Freezing one spin at a time: a lower bound for an 11-site piece of the triangular lattice in the Hubbard model

The sites, with one orbital each, lie on a triangular grid:

 1   2   3       4
   5       6   7   8
     9  10      11

The 14 nearest-neighbour bonds are 1–2–3, 6–7–8, 9–10, 1–5, 2–5, 3–6, 4–7, 4–8, 5–9, 6–10, 7–11 and 8–11. The Hamiltonian is H = −t Σ hᵢⱼ + U Σ nᵢ↑nᵢ↓, where hᵢⱼ = Σσ (c†ᵢσ cⱼσ + h.c.) hops along a bond. Here t = 1 and U = 8, so energies are in units of t.

We bound E₀, the lowest energy of this finite lattice model with six electrons, from below using only 11×11 matrices.

Bounds are rounded outwards (lower ones down, upper ones up), unless marked “about”. Gaps and percentages come from the printed numbers.

The one-electron levels are −2.757, −2.377, −1.414, −1.010, 0, 0.322, 0.719, 1.271, 1.414, 1.635 and 2.195, so six free electrons close a shell below a gap of 0.404. Minimizing the one-body part and the interaction separately gives about −13.10. From above, the best determinant found, with Sᶻ = 1, gives −8.289 and a Lanczos vector of spin 1 over 27,225 determinants gives E₀ ≤ −10.046, a correlation energy of 1.757.

Every multiplet has a state with three electrons of each spin. Write H = H↑ + H↓, where H↑ has the up spins' one-body terms and half of the interaction. The down electrons don't move in H↑ (a Falicov–Kimball model), so its minimum is found by freezing them on three sites, raising those by 4, and filling the lowest three levels. H↓ has the same minimum. There are 165 patterns, in 129 symmetry classes, and all were bounded in interval arithmetic in <0.01 s. These are the lowest eight and the highest two. A bond is cut if just one of its ends holds a frozen electron.

frozen on | equivalent patterns | bonds cut | moving electrons there | energy ≥
{4, 9, 10} | 2 | 4 | 0.06 | −5.7740
{3, 4, 9} | 2 | 6 | 0.08 | −5.7167
{3, 4, 6} | 2 | 5 | 0.07 | −5.6401
{3, 4, 11} | 1 | 6 | 0.11 | −5.5860
{4, 9, 11} | 1 | 6 | 0.12 | −5.5344
{1, 9, 10} | 1 | 4 | 0.09 | −5.5324
{1, 3, 4} | 2 | 6 | 0.10 | −5.5124
{1, 4, 9} | 2 | 6 | 0.10 | −5.5097
{5, 7, 8} | 1 | 8 | 0.25 | −4.4094
{2, 7, 8} | 1 | 8 | 0.26 | −4.3855

With {4, 9, 10} frozen, the filled levels are −2.464, −2.218 and −1.092, and the next is 0.143. Before rounding, the filled levels add up to the table's first energy, so E₀ ≥ 2×(−5.7740) = −11.5480. That closes 51% of the distance from −13.10 to the upper bound and leaves 85% of the correlation energy.

Nothing yet makes the frozen and the moving electrons share one density, as the two spins do at Sᶻ = 0 in any multiplet. Adding Σ wᵢ(nᵢ↑ − nᵢ↓) to H↑ and subtracting it from H↓ leaves H unchanged, and keeps the halves mirror images. A moving electron now pays wᵢ and a frozen one −wᵢ. The table gives mean densities per spin and site for the pattern above, each rounded on its own, and tuned values of w, with w₁ = 0.

equivalent sites | frozen | moving | trial state | w
1 | 0 | 0.32 | 0.29 | 0
2 | 0 | 0.35 | 0.31 | 0.21
3 | 0 | 0.42 | 0.28 | −0.05
4, 11 | 1/2 | 0.16 | 0.22 | 0
5 | 0 | 0.36 | 0.31 | 0.2
6 | 0 | 0.49 | 0.28 | 0.09
7 | 0 | 0.37 | 0.28 | 0.32
8 | 0 | 0.35 | 0.27 | 0.27
9 | 1 | 0.01 | 0.28 | 0.01
10 | 1 | 0.02 | 0.27 | −0.04

lowest patterns now | bonds cut | filled levels' sum ≥ | Σw over the pattern | energy ≥
{4, 9, 10} | 4 | −5.4058 | −0.03 | −5.3758
{1, 2, 5} | 2 | −4.9651 | 0.41 | −5.3751
{3, 6, 7} | 5 | −5.0146 | 0.36 | −5.3746
{8, 9, 10} | 5 | −5.1324 | 0.24 | −5.3724
{4, 5, 9} | 5 | −5.1577 | 0.21 | −5.3677
{3, 6, 8} | 6 | −5.0573 | 0.31 | −5.3673

So E₀ ≥ 2×(−5.3758) = −10.7516, and the gap shrinks by 53%, to 40% of the correlation energy. For other U and electron numbers N the same steps give:

U | N | a lowest pattern at w = 0 | bonds cut | E₀ ≥ | with tuned w | E₀ ≤ (determinant)
−4 | 6 | {5, 6, 8} | 9 | −19.357 | −18.985 | −17.358
0.5 | 6 | {3, 4, 9} | 6 | −12.876 | −12.697 | −12.647
2 | 6 | {3, 4, 9} | 6 | −12.364 | −11.849 | −11.374
4 | 6 | {3, 4, 9} | 6 | −11.919 | −11.216 | −10.067
16 | 6 | {4, 9, 10} | 4 | −11.262 | −10.436 | −7.271
8 | 2 | {1} | 2 | −5.498 | −5.213 | −5.133
8 | 4 | {9, 10} | 2 | −9.950 | −9.017 | −7.645
8 | 8 | {1, 3, 4, 11} | 8 | −10.776 | −9.937 | −6.882
8 | 10 | {1, 3, 5, 8, 10} | 10 | −7.550 | −7.113 | −4.564
8 | 12 | {1, 2, 5, 7, 8, 10} | 9 | 0.200 | 0.755 | 3.444